Exactly solvable pieces for the spin-5/2 Heisenberg model on the bilayer honeycomb lattice, J = (1, 1)

Spins 5/2 sit on the infinite bilayer honeycomb lattice. Its 2D cell has four sites (A1 to A4), and A2(−1,0) is A2 shifted by (−1,0) cells. Each cell's eight bonds form two symmetry classes:
class 1, J₁ = 1: A1–A2, A1–A2(−1,0), A1–A2(0,−1), A3–A4, A3–A4(1,0), A3–A4(0,1) (in a layer, making separate nets)
class 2, J₂ = 1: A1–A4, A2–A3 (rungs, making dimers)
H = Σ J Sᵢ·Sⱼ counts each bond once, with ħ = 1. Bound the ground-state energy per site, e.

Decimal bounds are rounded outwards (lower ones down, upper ones up). Gaps and percentages come from the printed numbers.

Let cₖ be the mean of ⟨S·S⟩ over class k. The classes have 3/2 and 1/2 bonds per site, so e = (3/2)c₁ + (1/2)c₂. An operator inequality on a small piece, averaged over its symmetry copies, constrains c₁ and c₂ in any state. Minimizing e under such constraints gives a lower bound. A piece's sites are numbered as listed, and a sum of spins shares its letter with its quantum number.

Single bonds allow −35/4 ≤ c₁, c₂ ≤ 25/4, so e ≥ −35/2, with the optimum c = (−35/4, −35/4).

Stars.
(a) On the four-arm star {A1, A2, A4, A2(−1,0), A2(0,−1)}, K = S₂+S₃+S₄+S₅ and T = S₁+K give S₁·K = (1/2)T(T+1) − (1/2)K(K+1) − 35/8, with minimum −55/2 at (K, T) = (10, 15/2) (next −25 at (9, 13/2), then −45/2 at (8, 11/2)). Its bonds 1–2, 1–4, 1–5 (class 1) and 1–3 (class 2) give 3c₁ + c₂ ≥ −55/2, which the last optimum's −35 violates.
By (a), e = (1/2)(3c₁ + c₂) ≥ −55/4, now at c = (−25/4, −35/4).

Complete multipartite pieces.
(b) On the square {A1, A3, A2, A4} (opposite corners first), K = S₁+S₂, L = S₃+S₄ and T = K+L give K·L = (1/2)T(T+1) − (1/2)L(L+1) − (1/2)K(K+1), with minimum −30 at (K, L, T) = (5, 5, 0) (next −29 at (5, 5, 1)). Its bonds 1–3, 2–4 (class 1) and 1–4, 2–3 (class 2) give 2c₁ + 2c₂ ≥ −30, which the last optimum's −30 just meets.
They gain nothing, as c = (−25/4, −35/4) still satisfies the one inequality kept for these pieces.

Trial states give upper bounds.
Put A2 and A4 down and A1 and A3 up in every cell. Then 6 of 6 and 2 of 2 bonds are antiparallel, so c = (−25/4, −25/4) and e ≤ −25/2 = −12.5.
On each antiparallel bond, with i up and j down, now apply exp(−2iθ SˣᵢSʸⱼ), and write s = sin θ, u = cos θ. These gates commute, and a partner of spin S shortens a site's mean spin by u^(2S). Summing 2S over a site's partners gives m = 20. With g = uᵐ⁻¹, a gated bond's ⟨S·S⟩ is multiplied by gᵢgⱼ + s(gᵢ + gⱼ):
  c₁ = −(25/4)u³⁸ − (25/2)su¹⁹
  c₂ = −(25/4)u³⁸ − (25/2)su¹⁹
At s = 0.05, c ≈ (−6.5700, −6.5700) and e ≤ −13.1400.

Each row keeps the pieces above it, except in the last column. Gaps run from the exact fractions above to the −13.1400 of the gated state, relative to its magnitude.
pieces added | inequalities kept for these pieces (the strongest for each left side) | e ≥ | gap | e ≥ from these and single bonds
single bonds | 4 | −17.5000 | 33% | −17.5000
stars | 4 | −13.7500 | 4.6% | −13.7500
complete multipartite pieces | 1 | −13.7500 | 4.6% | −16.2500
The last column also rests on:
  for complete multipartite pieces, e = c₁ + (1/4)(2c₁ + 2c₂) ≥ −35/4 − 15/2 = −65/4
Of the inequalities kept in all rows together, three aren't printed above, as no bound in the table needs them.

So −13.7500 ≤ e ≤ −13.1400. With e ≤ −13.1400, the inequalities above force c₁ ≤ −5.843; c₂ ≤ −0.030.

Varying J₂ alone also uses:
  3c₁ ≥ −85/4, from equal weights on the three-arm star {A1, A2, A2(−1,0), A2(0,−1)}
The bound is then a broken line:
J₂ | optimal c | e ≥
0 to 1 | (−85/12, −25/4) | −85/8 − (25/8)J₂
1 to 2 | (−25/4, −35/4) | −75/8 − (35/8)J₂